Comparing 11 minima of two electrons on three charges 1/2

Two electrons move in the continuum around fixed charges 1/2, 1/2 and 1/2. In atomic units Ĥ has their kinetic energy and all Coulomb energies, including C/R among the centres. E(R) is the lowest level of the symmetry named:
(a) X(1), X(2) and X(3) lie on a line in that order, with spacing R: ¹Σg⁺ (totally symmetric) of D∞h
(b) X(1), X(2) and X(3) lie on a line in that order, with spacings R and 5R/4: ¹Σ⁺ (totally symmetric) of C∞v
(c) X(1), X(2) and X(3) lie on a line in that order, with spacings R and 3R/2: ¹Σ⁺ (totally symmetric) of C∞v
(d) X(1), X(2) and X(3) lie on a line in that order, with spacings R and 2R: ¹Σ⁺ (totally symmetric) of C∞v
(e) X(1) and X(3) are each a distance R from X(2), at an angle of 30°: ¹A₁ of C2v
(f) X(1) and X(3) are each a distance R from X(2), at an angle of 45°: ¹A₁ of C2v
(g) X(1) and X(3) are each a distance R from X(2), at an angle of 75°: ¹A₁ of C2v
(h) X(1) and X(3) are each a distance R from X(2), at an angle of 90°: ¹A₁ of C2v
(i) X(1) and X(3) are each a distance R from X(2), at an angle of 120°: ¹A₁ of C2v
(j) X(1) and X(3) are each a distance R from X(2), at an angle of 150°: ¹A₁ of C2v
(k) X(1), X(2) and X(3) form an equilateral triangle of side R: ¹A₁′ of D3h
How do their minima over R compare?

Bounds are rounded outwards (lower ones down, upper ones up). Differences between minima and their percentages come from the printed bounds.

At sizes chosen from an uncertified scan of each curve, correlated Gaussians give upper bounds. Lower bounds come from Bazley's projection of the repulsion, or from Temple's inequality weighted by the inverse kinetic energy, with Bazley's bound on the next level of the same symmetry. Near each minimum:

curve | C | enclosures of E at sizes R
(a) | 2·(1/4)/1 + (1/4)/2 = 0.625 | [−0.438360903, −0.438360245] at 1.6855, [−0.438362581, −0.438361732] at 1.69, [−0.438361146, −0.438360152] at 1.696
(b) | (1/4)/1 + (1/4)/1.25 + (1/4)/2.25 ≈ 0.561 | [−0.43550021, −0.43549427] at 1.512, [−0.43551900, −0.43551025] at 1.53, [−0.43550028, −0.43549465] at 1.543
(c) | (1/4)/1 + (1/4)/1.5 + (1/4)/2.5 ≈ 0.517 | [−0.42908996, −0.42908408] at 1.417, [−0.42909809, −0.42909333] at 1.43, [−0.42908865, −0.42908335] at 1.44
(d) | (1/4)/1 + (1/4)/2 + (1/4)/3 ≈ 0.458 | [−0.41249283, −0.41248670] at 1.315, [−0.41251354, −0.41250387] at 1.33, [−0.41249503, −0.41248763] at 1.345
(e) | (1/4)/0.518 + 2·(1/4)/1 ≈ 0.983 | [−0.43677660, −0.43677429] at 2.606, [−0.43678250, −0.43677951] at 2.62, [−0.43677777, −0.43677465] at 2.635
(f) | (1/4)/0.765 + 2·(1/4)/1 ≈ 0.827 | [−0.45949271, −0.45948990] at 2.095, [−0.45949667, −0.45949436] at 2.1, [−0.45949311, −0.45949065] at 2.12
(g) | 2·(1/4)/1 + (1/4)/1.218 ≈ 0.705 | [−0.46170627, −0.46170414] at 1.784, [−0.46171006, −0.46170794] at 1.79, [−0.46170581, −0.46170373] at 1.801
(h) | 2·(1/4)/1 + (1/4)/1.414 ≈ 0.677 | [−0.45690125, −0.45689920] at 1.729, [−0.45690435, −0.45690246] at 1.74, [−0.45690081, −0.45689901] at 1.745
(i) | 2·(1/4)/1 + (1/4)/1.732 ≈ 0.644 | [−0.44702437, −0.44702245] at 1.687, [−0.44702658, −0.44702497] at 1.7, [−0.44702322, −0.44702164] at 1.704
(j) | 2·(1/4)/1 + (1/4)/1.932 ≈ 0.629 | [−0.44053255, −0.44053092] at 1.682, [−0.44053609, −0.44053427] at 1.69, [−0.44053260, −0.44053116] at 1.697
(k) | 3·(1/4)/1 = 0.75 | [−0.46410000, −0.46409888] at 1.891, [−0.464101515, −0.464100659] at 1.9, [−0.46410005, −0.46409898] at 1.9035

Scaling lengths by R turns R²Ĥ into a kinetic energy plus R times a fixed potential, so R²E is concave and lies above its chords. The chords through those sizes bound the minimum, and chords through further ones, which are not listed, show that E is higher in the rest of the range given. Where that range is open at one end or both, bounds without the electrons' repulsion cover what remains.

curve | sizes solved | range | R at the minimum | minimum | above (k)
(a) | 15 | all R | 1.6855 to 1.696 | [−0.43836334, −0.438361732] | [0.025737319, 0.025741698] (±0.0085%)
(b) | 13 | all R | 1.512 to 1.543 | [−0.4355264, −0.43551025] | [0.028574259, 0.02859318] (±0.033%)
(c) | 13 | all R | 1.417 to 1.44 | [−0.4291035, −0.42909333] | [0.034997159, 0.03501010] (±0.018%)
(d) | 13 | all R | 1.315 to 1.345 | [−0.4125189, −0.41250387] | [0.051581759, 0.05159956] (±0.017%)
(e) | 13 | all R | 2.606 to 2.635 | [−0.4367841, −0.43677951] | [0.027316559, 0.02732392] (±0.013%)
(f) | 13 | all R | 2.095 to 2.12 | [−0.4595053, −0.45949436] | [0.004595359, 0.00460907] (±0.15%)
(g) | 13 | all R | 1.784 to 1.801 | [−0.4617126, −0.46170794] | [0.002388059, 0.00239549] (±0.16%)
(h) | 13 | all R | 1.729 to 1.745 | [−0.4569076, −0.45690246] | [0.007193059, 0.00720097] (±0.055%)
(i) | 14 | all R | 1.687 to 1.704 | [−0.4470322, −0.44702497] | [0.017068459, 0.01707846] (±0.029%)
(j) | 14 | all R | 1.682 to 1.697 | [−0.4405372, −0.44053427] | [0.023563459, 0.02356916] (±0.012%)
(k) | 14 | all R | 1.891 to 1.9035 | [−0.46410343, −0.464100659] | —

The minima are ordered (k) < (g) < (f) < (h) < (i) < (j) < (a) < (e) < (b) < (c) < (d). At R = 1.9, (k) is at least 0.002388059 below each of the others anywhere in its range. Nothing is proved about other shapes.